Local energies for hard-core bosons on a sawtooth ring of three triangles

The bonds ⟨ij⟩ are 1–2, 1–3, 1–5, 1–6, 2–3, 3–4, 3–5, 4–5, 5–6. N bosons, at most one to a site, have H = Σ [V nᵢnⱼ − t(bᵢ†bⱼ + bⱼ†bᵢ)]. Enclose the lowest eigenvalue E₀ for
  (a) N = 3; t = 2 on 1–3, 1–5, 3–5 and 3 elsewhere; V = 3 on 1–3, 1–5, 3–5 and 1 elsewhere
  (b) N = 3; t = 1 on 1–3, 1–5, 3–5 and 2 elsewhere; V = −1
  (c) N = 3; t = 3; V = 8

Bounds are rounded outwards (lower ones down, upper ones up). Percentages come from the rounded numbers as printed.

(a) No off-diagonal element is positive, so by Perron–Frobenius some ground state is nonnegative and has every symmetry. Up to the site permutations (1 3 5)(2 4 6) and (1 3)(4 6), the amplitudes (with their weights) are ψ₁ on 111000 (3), ψ₂ on 110100 (6), ψ₃ on 110010 (6), ψ₄ on 110001 (3), ψ₅ on 101010 (1), ψ₆ on 010101 (1). The weight w counts the configurations that share an amplitude. H is symmetric for the squared norm Σ wψ², and ⟨H⟩ = Σ wψ(Hψ)/Σ wψ². On the amplitudes, H acts as
  (Hψ)₁ = 5ψ₁ − 6ψ₂ − 4ψ₃
  (Hψ)₂ = −3ψ₁ − ψ₂ − 6ψ₃ − 2ψ₄ − 3ψ₆
  (Hψ)₃ = −2ψ₁ − 6ψ₂ + 2ψ₃ − 3ψ₄ − 3ψ₅
  (Hψ)₄ = −4ψ₂ − 6ψ₃ + 2ψ₄
  (Hψ)₅ = −18ψ₃ + 9ψ₅
  (Hψ)₆ = −18ψ₂
The row sums are −5, −15, −12, −8, −9, −18, so E₀ ≥ −18 (Gershgorin).

For any positive ψ, the lowest level is a weighted average of the entry-by-entry ratios Hψ/ψ, as the overlap of ψ with that nonnegative ground state shows. So the least ratio is a lower bound (Barta), while ⟨H⟩ is an upper bound. ψ = (2, 4, 3, 3, 3, 6) gives Hψ = (−26, −52, −40, −28, −27, −72), with ratios of about −13, −13, −13.33, −9.33, −9, −12. The least gives E₀ ≥ −40/3 ≥ −13.3334, and ⟨H⟩ = (−156 − 1248 − 720 − 252 − 81 − 432)/(12 + 96 + 54 + 27 + 9 + 36) = −321/26 ≤ −12.3461.

ψ = (7, 12, 9, 7, 8, 17) gives Hψ = (−73, −152, −113, −88, −90, −216), with ratios of about −10.43, −12.67, −12.56, −12.57, −11.25, −12.71. The least gives E₀ ≥ −216/17 ≥ −12.7059, and ⟨H⟩ = (−1533 − 10944 − 6102 − 1848 − 720 − 3672)/(147 + 864 + 486 + 147 + 64 + 289) ≤ −12.4281.

ψ = (31, 60, 44, 35, 37, 87) gives Hψ = (−381, −748, −550, −434, −459, −1080), with ratios of about −12.29, −12.47, −12.5, −12.4, −12.41, −12.41. The least gives E₀ ≥ −25/2 = −12.5, and ⟨H⟩ = (−35433 − 269280 − 145200 − 45570 − 16983 − 93960)/(2883 + 21600 + 11616 + 3675 + 1369 + 7569) ≤ −12.4492.

Hence −12.5 ≤ E₀ ≤ −12.4492, a gap of 0.41% of the trial energy's depth below the best unsymmetrized configuration (at 0). Numerically (uncertified) E₀ ≈ −12.4493, so the lower bound has over 99% of the slack.

(b) Now
  (Hψ)₁ = −3ψ₁ − 4ψ₂ − 2ψ₃
  (Hψ)₂ = −2ψ₁ − 2ψ₂ − 4ψ₃ − ψ₄ − 2ψ₆
  (Hψ)₃ = −ψ₁ − 4ψ₂ − 3ψ₃ − 2ψ₄ − 2ψ₅
  (Hψ)₄ = −2ψ₂ − 4ψ₃ − 2ψ₄
  (Hψ)₅ = −12ψ₃ − 3ψ₅
  (Hψ)₆ = −12ψ₂
The row sums are −9, −11, −12, −8, −15, −12, so E₀ ≥ −15.

ψ = (2, 3, 3, 2, 4, 3) gives Hψ = (−24, −30, −35, −22, −48, −36), with ratios of about −12, −10, −11.67, −11, −12, −12. The least gives E₀ ≥ −12, and ⟨H⟩ = (−144 − 540 − 630 − 132 − 192 − 108)/(12 + 54 + 54 + 12 + 16 + 9) = −1746/157 ≤ −11.1210.

ψ = (9, 11, 13, 8, 19, 12) gives Hψ = (−97, −124, −146, −90, −213, −132), with ratios of about −10.78, −11.27, −11.23, −11.25, −11.21, −11. The least gives E₀ ≥ −124/11 ≥ −11.2728, and ⟨H⟩ = (−2619 − 8184 − 11388 − 2160 − 4047 − 1584)/(243 + 726 + 1014 + 192 + 361 + 144) ≤ −11.1873.

ψ = (38, 49, 58, 36, 85, 53) gives Hψ = (−426, −548, −650, −402, −951, −588), with ratios of about −11.21, −11.18, −11.21, −11.17, −11.19, −11.09. The least gives E₀ ≥ −213/19 ≥ −11.2106, and ⟨H⟩ = (−48564 − 161112 − 226200 − 43416 − 80835 − 31164)/(4332 + 14406 + 20184 + 3888 + 7225 + 2809) ≤ −11.1893.

Hence −11.2106 ≤ E₀ ≤ −11.1893, a gap of 0.26% of the trial energy's depth below the best unsymmetrized configuration (at −3). Numerically E₀ ≈ −11.1894, so the lower bound has over 99% of the slack.

(c) Now
  (Hψ)₁ = 24ψ₁ − 6ψ₂ − 6ψ₃
  (Hψ)₂ = −3ψ₁ + 5ψ₂ − 6ψ₃ − 3ψ₄ − 3ψ₆
  (Hψ)₃ = −3ψ₁ − 6ψ₂ + 13ψ₃ − 3ψ₄ − 3ψ₅
  (Hψ)₄ = −6ψ₂ − 6ψ₃ + 16ψ₄
  (Hψ)₅ = −18ψ₃ + 24ψ₅
  (Hψ)₆ = −18ψ₂
The row sums are 12, −10, −2, 4, 6, −18, so E₀ ≥ −18.

ψ = (1, 2, 1, 1, 1, 5) gives Hψ = (6, −17, −8, −2, 6, −36), with ratios 6, −8.5, −8, −2, 6, −7.2. The least gives E₀ ≥ −17/2 = −8.5, and ⟨H⟩ = (18 − 204 − 48 − 6 + 6 − 180)/(3 + 24 + 6 + 3 + 1 + 25) = −207/31 ≤ −6.6774.

ψ = (2, 6, 3, 3, 2, 14) gives Hψ = (−6, −45, −18, −6, −6, −108), with ratios of about −3, −7.5, −6, −2, −3, −7.71. The least gives E₀ ≥ −54/7 ≥ −7.7143, and ⟨H⟩ = (−36 − 1620 − 324 − 54 − 12 − 1512)/(12 + 216 + 54 + 27 + 4 + 196) = −3558/509 ≤ −6.9901.

ψ = (9, 32, 14, 12, 9, 81) gives Hψ = (−60, −230, −100, −84, −36, −576), with ratios of about −6.67, −7.19, −7.14, −7, −4, −7.11. The least gives E₀ ≥ −115/16 = −7.1875, and ⟨H⟩ = (−1620 − 44160 − 8400 − 3024 − 324 − 46656)/(243 + 6144 + 1176 + 432 + 81 + 6561) ≤ −7.1178.

Hence −7.1875 ≤ E₀ ≤ −7.1178, a gap of 0.98% of the trial energy's depth below the best unsymmetrized configuration (at 0). Numerically E₀ ≈ −7.1199, so the lower bound has 97% of the slack.